NH₂⁸⁺ as an isosceles triangle: a lower bound from the local energy of a combination of Slater functions

An electron moves around these fixed nuclei, with positions (x, y, z) in bohr:
  1: charge 7 at (0, 0, 0)
  2: charge 1 at (0.14, −0.03, 0)
  3: charge 1 at (0.28, 0, 0)
E is the ground-state energy. In atomic units, without the constant repulsion between the nuclei, H = −∇²/2 + V, where V is the sum over the nuclei of −(charge)/(distance from the nucleus). Write Δ for ∇².
A variational calculation with many Gaussians gives E ≈ −33.426 (computed). The task is to prove a lower bound without a basis set.

Terms that are alike share a coefficient, and are written as sums:
  Σ is over all the nuclei
  Σ_A is over nucleus 1
  Σ_B is over nucleus 2
  Σ_C is over nucleus 3
  Σ_K is over the pair (1, 2), 0.14 apart
  Σ_L is over the pair (2, 3), 0.14 apart
  Σ_M is over the pair (1, 3), 0.28 apart
Inside a sum, a is the electron's distance from the first nucleus and b from the second. So |∇a| = 1 and Δa = 2/a, and c = ∇a·∇b is the cosine of the angle between the directions to the two nuclei. Also r² = x² + y² + z².

For a positive function P, which may have cusps but no kink across a surface, the local energy of φ = P is
  W = Hφ/φ = V − ΔP/(2P).
For any state ψ, integration by parts gives ⟨ψ|H − W|ψ⟩ = ∫|∇ψ − ψ∇φ/φ|²/2 ≥ 0, so E ≥ inf W (Barta's inequality). If P is a linear combination of fixed functions, W ≥ a given bound is one linear constraint on the coefficients for each point, so the best bound comes from linear programs, and needs no integrals. Only a few constraints are active. Adding a multiple of f to P changes W at the rate ((V − W)f − Δf/2)/P. The sum of these rates, weighted by the active constraints' Lagrange multipliers, is the rate at which the best bound starts to change, so it gives the coefficient's sign. The exception is an f that outgrows P far away, as a negative coefficient would then make P negative. Limits are for ε → 0⁺. Where W diverges, the constraint is that its leading coefficient is not negative, and the rates are those of that coefficient. The rates use the printed coefficients. Multipliers and optimized values are only computed. The multipliers add up to 1, apart from those where W diverges, and negligible ones are left out. “Proved” means that P > 0 and W ≥ the bound were verified for all configurations by interval arithmetic on boxes, with 1/r as a coordinate far away, and with each pole bounded through its coefficient. Proved bounds are rounded down, and the gaps and their percentages come from the bounds and E as printed.

Far away, W tends to −k²/2 if P falls off as exp(−kr), so the bound can only approach E if k ≤ √(−2E) ≈ 8.18. Start with equal orbitals on all the nuclei, P = Σ(exp(−6.9a)). At a nucleus, W has a pole with coefficient 6.9/P minus the charge. For one nucleus of each kind:
  nucleus 1: P ≈ 1.517, coefficient −2.452
  nucleus 2: P ≈ 1.745, coefficient 2.954
  nucleus 3: P ≈ 1.517, coefficient 3.548
A negative pole leaves W unbounded below, so this gives no bound.

Each new term comes from a scan of simple ones, with exponents and constants sized from the variational calculation. Every candidate in turn is added, with all the coefficients roughly optimized, and is set aside if that fails or makes them very large. One of the rest is picked by how close its bound comes to the computed E, with a penalty for a long formula. The other candidates shown are sampled afterwards, favouring those that gain, but leaving out any that beat it or nearly tie. Pairs of the candidates shown are tried too, though some may be skipped. A pair is kept only if it looks clearly better than those tried that include the term picked and have no tiny coefficient. The search also tries dropping a term that it added earlier. These tries are reported only when they are adopted.

Round 1. About 130 candidates are tried for a term βf, including these:
  f = Σ_A(exp(−10a)), Δf = Σ_A((100 − 20/a) exp(−10a)).
  f = Σ_C(a² exp(−10a)), Δf = Σ_C((6 − 60a + 100a²) exp(−10a)).
  f = Σ_A(exp(−6.9a)/(0.5 + a)), Δf = Σ_A((−13.8/(a(0.5 + a)) + 47.61/(0.5 + a) − 2/(a(0.5 + a)²) + 13.8/(0.5 + a)² + 2/(0.5 + a)³) exp(−6.9a)).
  f = Σ_M((a − b) exp(−6.9a)), Δf = Σ_M((2/a − 13.8(a − b)/a − 2/b + 13.8(c − 1) + 47.61(a − b)) exp(−6.9a)).
  f = Σ_K(exp(−6.9b)/(0.2 + a)), Δf = Σ_K((−13.8/(b(0.2 + a)) + 47.61/(0.2 + a) − 2/(a(0.2 + a)²) + 13.8c/(0.2 + a)² + 2/(0.2 + a)³) exp(−6.9b)).
  f = Σ_K(a² exp(−6.9b)), Δf = Σ_K((6 − 13.8a²/b + 47.61a² − 27.6ac) exp(−6.9b)). It outgrows P far away, so β ≥ 0.
With all the coefficients optimized again:
  f | best β | bound
  Σ_A(exp(−10a)) | 5.0 | −40
  Σ_C(a² exp(−10a)) | no bound
  Σ_A(exp(−6.9a)/(0.5 + a)) | 3.6 | −41
  Σ_M((a − b) exp(−6.9a)) | −7.1 | −63
  Σ_K(exp(−6.9b)/(0.2 + a)) | no bound
  Σ_K(a² exp(−6.9b)) | no bound
Keep Σ_A(exp(−10a)), so that P = Σ(exp(−6.9a)) + β Σ_A(exp(−10a)).
With β = 5, E ≥ −40.4 is proved, which leaves a gap of 7.0 to the computed E.
At the optimum, the active constraint is:
  (1) (0.1, 0.1, 0), 0.14 from nuclei 1 and 2: multiplier 1

Round 2. About 130 candidates are tried for a term γf, including these:
  f = Σ_M((a − b)² exp(−3.45a − 3.45b)), Δf = Σ_M((4(a − b)/a − 6.9(a − b)²/a − 4(a − b)/b − 6.9(a − b)²/b + 4(1 − c) + 23.805(1 + c)(a − b)²) exp(−3.45a − 3.45b)).
  f = Σ_K(exp(−5.52a − 1.38b)), Δf = Σ_K((−11.04/a − 2.76/b + 1.9044(17 + 8c)) exp(−5.52a − 1.38b)).
  f = y exp(−6.9√(0.1 + r²))/(0.1 + r²), Δf = (−34.5y/((0.1 + r²)√(0.1 + r²)) − 10y/(0.1 + r²)² + 47.61r²y/(0.1 + r²)² + 34.5r²y/((0.1 + r²)²√(0.1 + r²)) + 8r²y/(0.1 + r²)³) exp(−6.9√(0.1 + r²)).
  f = Σ_L(exp(−6.9a)/(0.5 + b)), Δf = Σ_L((−13.8/(a(0.5 + b)) + 47.61/(0.5 + b) − 2/(b(0.5 + b)²) + 13.8c/(0.5 + b)² + 2/(0.5 + b)³) exp(−6.9a)).
  f = Σ_M((a² − b²) exp(−20a)), Δf = Σ_M((−120a + 40b²/a + 400a² − 400b² + 80bc) exp(−20a)).
  f = y exp(−6.9√(0.03 + r²))/(0.03 + r²), Δf = (−34.5y/((0.03 + r²)√(0.03 + r²)) − 10y/(0.03 + r²)² + 47.61r²y/(0.03 + r²)² + 34.5r²y/((0.03 + r²)²√(0.03 + r²)) + 8r²y/(0.03 + r²)³) exp(−6.9√(0.03 + r²)).
  f = Σ_M(exp(−5.52a − 1.38b)), Δf = Σ_M((−11.04/a − 2.76/b + 1.9044(17 + 8c)) exp(−5.52a − 1.38b)).
With all the coefficients optimized again:
  f | rate at (1) | best γ | bound
  Σ_M((a − b)² exp(−3.45a − 3.45b)) | −0.30 | −5.7 | −39.3
  Σ_K(exp(−5.52a − 1.38b)) | 1.4 | 13 | −35.6
  y exp(−6.9√(0.1 + r²))/(0.1 + r²) | 1.8 | 0.19 | −40.1
  Σ_L(exp(−6.9a)/(0.5 + b)) | 0.85 | no gain (meaning under about 1% of what is left to gain)
  Σ_M((a² − b²) exp(−20a)) | 0.26 | 8.4 | −38.4
  y exp(−6.9√(0.03 + r²))/(0.03 + r²) | 16 | 0.025 | −40.0
  Σ_M(exp(−5.52a − 1.38b)) | 1.6 | 2.3 | −38.4
Keep Σ_K(exp(−5.52a − 1.38b)), so that P = Σ(exp(−6.9a)) + β Σ_A(exp(−10a)) + γ Σ_K(exp(−5.52a − 1.38b)).
With γ = 13 and β = 9.5, E ≥ −35.7 is proved, which leaves a gap of 2.3.
At the optimum, the active constraints are:
  (1) (−0.03, 0.11, 0), 0.11 from nucleus 1: multiplier 0.76
  (2) (0.19, 0.07, 0), 0.11 from nuclei 2 and 3: multiplier 0.24

Round 3. So far k = 6.9. Try other values in P = Σ(exp(−ka)) + β Σ_A(exp(−10a)) + γ Σ_K(exp(−0.8ka − 0.2kb)), optimizing the coefficients for each:
  k = 5.8: −38.33
  k = 6.5: −36.24
  k = 6.9: −35.64
  k = 7.1: −35.59
  k = 7.6: −35.87
  k = 8.1: −36.54
Keep k = 7.1, so that P = Σ(exp(−7.1a)) + β Σ_A(exp(−10a)) + γ Σ_K(exp(−5.68a − 1.42b)).
With γ = 13 and β = 9, E ≥ −35.7 is proved, which leaves a gap of 2.3.
At the optimum, the active constraints are:
  (1) (−0.1, 0.08, 0), 0.13 from nucleus 1: multiplier 0.77
  (2) (0.18, 0.09, 0), 0.13 from nuclei 2 and 3: multiplier 0.23

Round 4. About 130 candidates are tried for a term δf, including these:
  f = Σ_A(a² exp(−20a)), Δf = Σ_A((6 − 120a + 400a²) exp(−20a)).
  f = Σ_K(exp(−10a − 10b)), Δf = Σ_K((−20/a − 20/b + 200 + 200c) exp(−10a − 10b)).
  f = y exp(−10√(0.1 + r²)), Δf = (100r²y/(0.1 + r²) + 10r²y/((0.1 + r²)√(0.1 + r²)) − 50y/√(0.1 + r²)) exp(−10√(0.1 + r²)).
  f = Σ_B(exp(−7.1a)), Δf = Σ_B((50.41 − 14.2/a) exp(−7.1a)).
  f = Σ_L(exp(−3.55a − 3.55b)), Δf = Σ_L((−7.1/a − 7.1/b + 25.205(1 + c)) exp(−3.55a − 3.55b)).
  f = Σ_M((a² − b²) exp(−10a)), Δf = Σ_M((−60a + 20b²/a + 100a² − 100b² + 40bc) exp(−10a)).
  f = Σ_K(exp(−1.42a − 5.68b)), Δf = Σ_K((−2.84/a − 11.36/b + 2.0164(17 + 8c)) exp(−1.42a − 5.68b)).
With all the coefficients optimized again:
  f | rates at (1), (2) | weighted sum | best δ | bound
  Σ_A(a² exp(−20a)) | 0.010, 0.0012 | 0.0080 | 69 | −35.18
  Σ_K(exp(−10a − 10b)) | −0.28, −0.37 | −0.30 | −1.9 | −35.12
  y exp(−10√(0.1 + r²)) | 0.014, 0.013 | 0.014 | 10 | −35.51
  Σ_B(exp(−7.1a)) | −0.49, 1.2 | −0.10 | −0.38 | −35.56
  Σ_L(exp(−3.55a − 3.55b)) | −0.368, 1.55 | 0.073 | no gain
  Σ_M((a² − b²) exp(−10a)) | −0.18, 0.11 | −0.11 | −1.6 | −35.51
  Σ_K(exp(−1.42a − 5.68b)) | −0.45, 0.94 | −0.13 | −0.52 | −35.55
Keep Σ_K(exp(−10a − 10b)), so that P = Σ(exp(−7.1a)) + β Σ_A(exp(−10a)) + γ Σ_K(exp(−5.68a − 1.42b)) + δ Σ_K(exp(−10a − 10b)).
With δ = −2, γ = 16 and β = 9.6, E ≥ −35.15 is proved, which leaves a gap of 1.7.
At the optimum, the active constraints are:
  (1) (−0.12, 0.06, 0), 0.13 from nucleus 1: multiplier 0.86
  (2) (0.2, 0.05, 0), 0.094 from nucleus 3: multiplier 0.08
  (3) (0.09, −0.01, 0), 0.054 from nucleus 2: multiplier 0.06

Round 5. About 130 candidates are tried for a term ηf, including these:
  f = y exp(−10√(0.1 + r²)).
  f = y exp(−10√(0.03 + r²)), Δf = (100r²y/(0.03 + r²) + 10r²y/((0.03 + r²)√(0.03 + r²)) − 50y/√(0.03 + r²)) exp(−10√(0.03 + r²)).
  f = Σ_A(a² exp(−20a)).
  f = Σ_L(exp(−3.55a − 3.55b)).
  f = Σ_C(exp(−7.1a)), Δf = Σ_C((50.41 − 14.2/a) exp(−7.1a)).
  f = Σ_M((a + b) exp(−3.55a − 3.55b)), Δf = Σ_M((2/a − 7.1(a + b)/a + 2/b − 7.1(a + b)/b − 14.2(1 + c) + 25.205(1 + c)(a + b)) exp(−3.55a − 3.55b)). It outgrows P far away, so η ≥ 0.
With all the coefficients optimized again:
  f | rates at (1), (2), (3) | weighted sum | best η | bound
  y exp(−10√(0.1 + r²)) | 0.0095, 0.0048, −0.00014 | 0.0085 | 12 | −35.07
  y exp(−10√(0.03 + r²)) | 0.053, 0.017, −0.0047 | 0.047 | 2.1 | −35.07
  Σ_A(a² exp(−20a)) | 0.0087, 0.000096, 0.0030 | 0.0077 | 58 | −34.69
  Σ_L(exp(−3.55a − 3.55b)) | −0.292, 3.17, −0.168 | −0.0076 | no gain
  Σ_C(exp(−7.1a)) | −0.21, 2.3, −1.0 | −0.057 | no gain
  Σ_M((a + b) exp(−3.55a − 3.55b)) | −0.051, −0.20, −0.50 | −0.090 | no gain
Keep Σ_A(a² exp(−20a)), so that P = Σ(exp(−7.1a)) + β Σ_A(exp(−10a)) + γ Σ_K(exp(−5.68a − 1.42b)) + δ Σ_K(exp(−10a − 10b)) + η Σ_A(a² exp(−20a)).
With η = 60, δ = −1.4, γ = 13 and β = 8.2, E ≥ −34.72 is proved, which leaves a gap of 1.3.
At the optimum, the active constraints are:
  (1) (0.17, 0.1, 0), 0.13 from nucleus 2: multiplier 0.68
  (2) (−0.065, 0.041, 0), 0.077 from nucleus 1: multiplier 0.2
  (3) (0.06, 0, 0), 0.060 from nucleus 1: multiplier 0.12

Round 6. About 120 candidates are tried for a term ζf, including these:
  f = Σ_M((a + b)² exp(−3.55a − 3.55b)), Δf = Σ_M((4(a + b)/a − 7.1(a + b)²/a + 4(a + b)/b − 7.1(a + b)²/b + 4(1 + c) − 28.4(1 + c)(a + b) + 25.205(1 + c)(a + b)²) exp(−3.55a − 3.55b)). It outgrows P far away, so ζ ≥ 0.
  f = x exp(−7.1√(0.1 + r²))/(0.1 + r²), Δf = (−35.5x/((0.1 + r²)√(0.1 + r²)) − 10x/(0.1 + r²)² + 50.41r²x/(0.1 + r²)² + 35.5r²x/((0.1 + r²)²√(0.1 + r²)) + 8r²x/(0.1 + r²)³) exp(−7.1√(0.1 + r²)).
  f = Σ_L((a − b)² exp(−3.55a − 3.55b)), Δf = Σ_L((4(a − b)/a − 7.1(a − b)²/a − 4(a − b)/b − 7.1(a − b)²/b + 4(1 − c) + 25.205(1 + c)(a − b)²) exp(−3.55a − 3.55b)).
  f = Σ_M((b² − a²) exp(−10b)), Δf = Σ_M((20a²/b − 60b − 100a² + 40ac + 100b²) exp(−10b)).
With all the coefficients optimized again:
  f | rates at (1), (2), (3) | weighted sum | best ζ | bound
  Σ_M((a + b)² exp(−3.55a − 3.55b)) | −0.21, −0.23, −0.37 | −0.23 | no gain
  x exp(−7.1√(0.1 + r²))/(0.1 + r²) | 0.62, −0.18, 0.0045 | 0.39 | 0.11 | −34.66
  Σ_L((a − b)² exp(−3.55a − 3.55b)) | −0.065, −0.0081, 0.015 | −0.044 | −11 | −34.43
  Σ_M((b² − a²) exp(−10b)) | 0.17, −0.012, 0.0080 | 0.11 | 3.3 | −34.47
Keep Σ_L((a − b)² exp(−3.55a − 3.55b)), so that P = Σ(exp(−7.1a)) + β Σ_A(exp(−10a)) + γ Σ_K(exp(−5.68a − 1.42b)) + δ Σ_K(exp(−10a − 10b)) + η Σ_A(a² exp(−20a)) + ζ Σ_L((a − b)² exp(−3.55a − 3.55b)).
With ζ = −10, η = 110, δ = −1.6, γ = 16 and β = 10.08, E ≥ −34.45 is proved, which leaves a gap of 1.0.

In all, P = Σ(exp(−7.1a)) + 10.08 Σ_A(exp(−10a)) + 16 Σ_K(exp(−5.68a − 1.42b)) − 1.6 Σ_K(exp(−10a − 10b)) + 110 Σ_A(a² exp(−20a)) − 10 Σ_L((a − b)² exp(−3.55a − 3.55b))
gives E ≥ −34.45. The gap is 3.1% of the binding energy, −E.